Quenched free energy of a disordered directed polymer on three lanes

A directed path runs along three lanes, and at each step stays, with weight x, or moves to an adjacent lane. It then gains the weight u, v or w of the lane it is in. Steps are independently of type A with u = 1 or B with u = 6, equally likely, and x = 4, v = 1 and w = 2 throughout. Bound γ = lim ⟨ln Z⟩/N = −βf per step.

Bounds are rounded outwards (lower ones down, upper ones up), as are the least and greatest ratios below. Gaps come from the printed numbers.

The state is the lane. From the old state (row) to the new (column), the transfer matrices are A = [4 1 0; 1 4 2; 0 1 8] and B = [24 1 0; 6 4 2; 0 1 8].

By Jensen, averaging Z itself bounds γ from above: (1/2)A + (1/2)B = [28 2 0; 7 8 4; 0 2 16]/2 has the characteristic polynomial 2λ³ − 52λ² + 389λ − 784 and top eigenvalue 14.3488, so γ ≤ 2.6637. Multiplying each type's matrix by some c > 0 only adds ⟨ln c⟩ to γ, but can improve this annealed bound (Morita). Annealing shifts the types' frequencies to 0.155 and 0.845, and c = (7, 2) counters that. It gives [76 9 0; 19 36 18; 0 9 72]/2, with eigenvalue 40.9138, and subtracting (1/2) ln 7 + (1/2) ln 2 leaves γ ≤ 2.3920. Such weights on runs of 2, 3 and 4 steps give 2.3862, 2.3836 and 2.3821. From below, ln Z is convex in the entries' logarithms, so each entry may be replaced by its geometric mean: [9.79796 1 0; 2.44949 4 2; 0 1 8] has eigenvalue 10.25434, and γ ≥ 2.3277.

End the product of matrices with the column e = (1, 4, 4), which doesn't change γ. A step M after the k steps W multiplies Z by a weighted mean of the ratios of WMe's components to We's, whatever came earlier. So the mean logarithms of the least and greatest ratio bound γ.
k = 0: Ae = (8, 25, 36): 25/4 to 9; Be = (28, 30, 36): 15/2 to 28. So (1/2) ln(25/4) + (1/2) ln(15/2) ≤ γ ≤ (1/2) ln 9 + (1/2) ln 28, or 1.923 ≤ γ ≤ 2.765.
k = 1: AAe = (57, 180, 313): 57/8 to 313/36; ABe = (142, 220, 318): 44/5 to 71/4; BAe = (217, 220, 313): 22/3 to 313/36; BBe = (702, 360, 318): 53/6 to 351/14. So (1/4) ln(57/8) + (1/4) ln(44/5) + (1/4) ln(22/3) + (1/4) ln(53/6) ≤ γ ≤ (1/2) ln(313/36) + (1/4) ln(71/4) + (1/4) ln(351/14), or 2.077 ≤ γ ≤ 2.606.
k = 2: AAAe = (408, 1403, 2684): 136/19 to 8.576; AABe = (788, 1658, 2764): 8.830 to 788/57; ABAe = (1088, 1723, 2724): 544/71 to 454/53; ABBe = (3168, 2778, 2904): 484/53 to 1584/71; BAAe = (1548, 1688, 2684): 7.133 to 8.576; BABe = (3628, 2368, 2764): 8.830 to 16.719; BBAe = (5428, 2808, 2724): 7.732 to 454/53; BBBe = (17208, 6288, 2904): 484/53 to 956/39. The unrounded ratios give 2.099 ≤ γ ≤ 2.543.
k = 3: AAAAe = (3035, 11388, 22875): 7.438 to 375/44; AAABe = (4810, 12948, 23770): 8.856 to 11.790; AABAe = (6075, 13428, 23515): 7.709 to 8.508; AABBe = (15450, 20088, 26010): 9.410 to 19.607; ABAAe = (7880, 13668, 23160): 985/136 to 8.503; ABABe = (16880, 18628, 24480): 8.986 to 1055/68; ABBAe = (24520, 22108, 24600): 7.739 to 8.472; ABBBe = (75120, 48168, 29520): 10.165 to 1565/66; BAAAe = (11195, 13428, 22875): 7.231 to 375/44; BAABe = (20570, 16888, 23770): 8.856 to 13.289; BABAe = (27835, 18868, 23515): 7.672 to 8.508; BABBe = (78810, 35928, 26010): 9.410 to 21.723; BBAAe = (38840, 21408, 23160): 7.155 to 8.503; BBABe = (89440, 36768, 24480): 8.986 to 16.478; BBBAe = (133080, 49248, 24600): 7.733 to 8.472; BBBBe = (419280, 134208, 29520): 10.165 to 24.366. The unrounded ratios give 2.123 ≤ γ ≤ 2.509.

Gaps are relative to the plain annealed bound's excess over the last row's midpoint, 0.288.
k | sequences | γ ≥ | γ ≤ | gap | time
3 | 16 | 2.123 | 2.509 | 134% | <0.01 s
4 | 32 | 2.155 | 2.486 | 115% | <0.01 s
5 | 64 | 2.189 | 2.467 | 97% | <0.01 s
6 | 128 | 2.221 | 2.452 | 80% | <0.01 s
7 | 256 | 2.248 | 2.440 | 67% | <0.01 s
8 | 512 | 2.272 | 2.429 | 55% | <0.01 s
10 | 2,048 | 2.307 | 2.413 | 37% | <0.01 s
12 | 8,192 | 2.332 | 2.402 | 24% | 0.03 s
14 | 32,768 | 2.348 | 2.394 | 16% | 0.1 s
16 | 131,072 | 2.358 | 2.389 | 11% | 0.6 s
18 | 524,288 | 2.365 | 2.386 | 7.3% | 2 s

The periodic chain AB = [102 8 2; 48 19 24; 6 12 66] grows at 2.3396 per step, below γ. Long pure stretches, with eigenvalues 8.4709 and 24.2974, give 2.6635, above γ.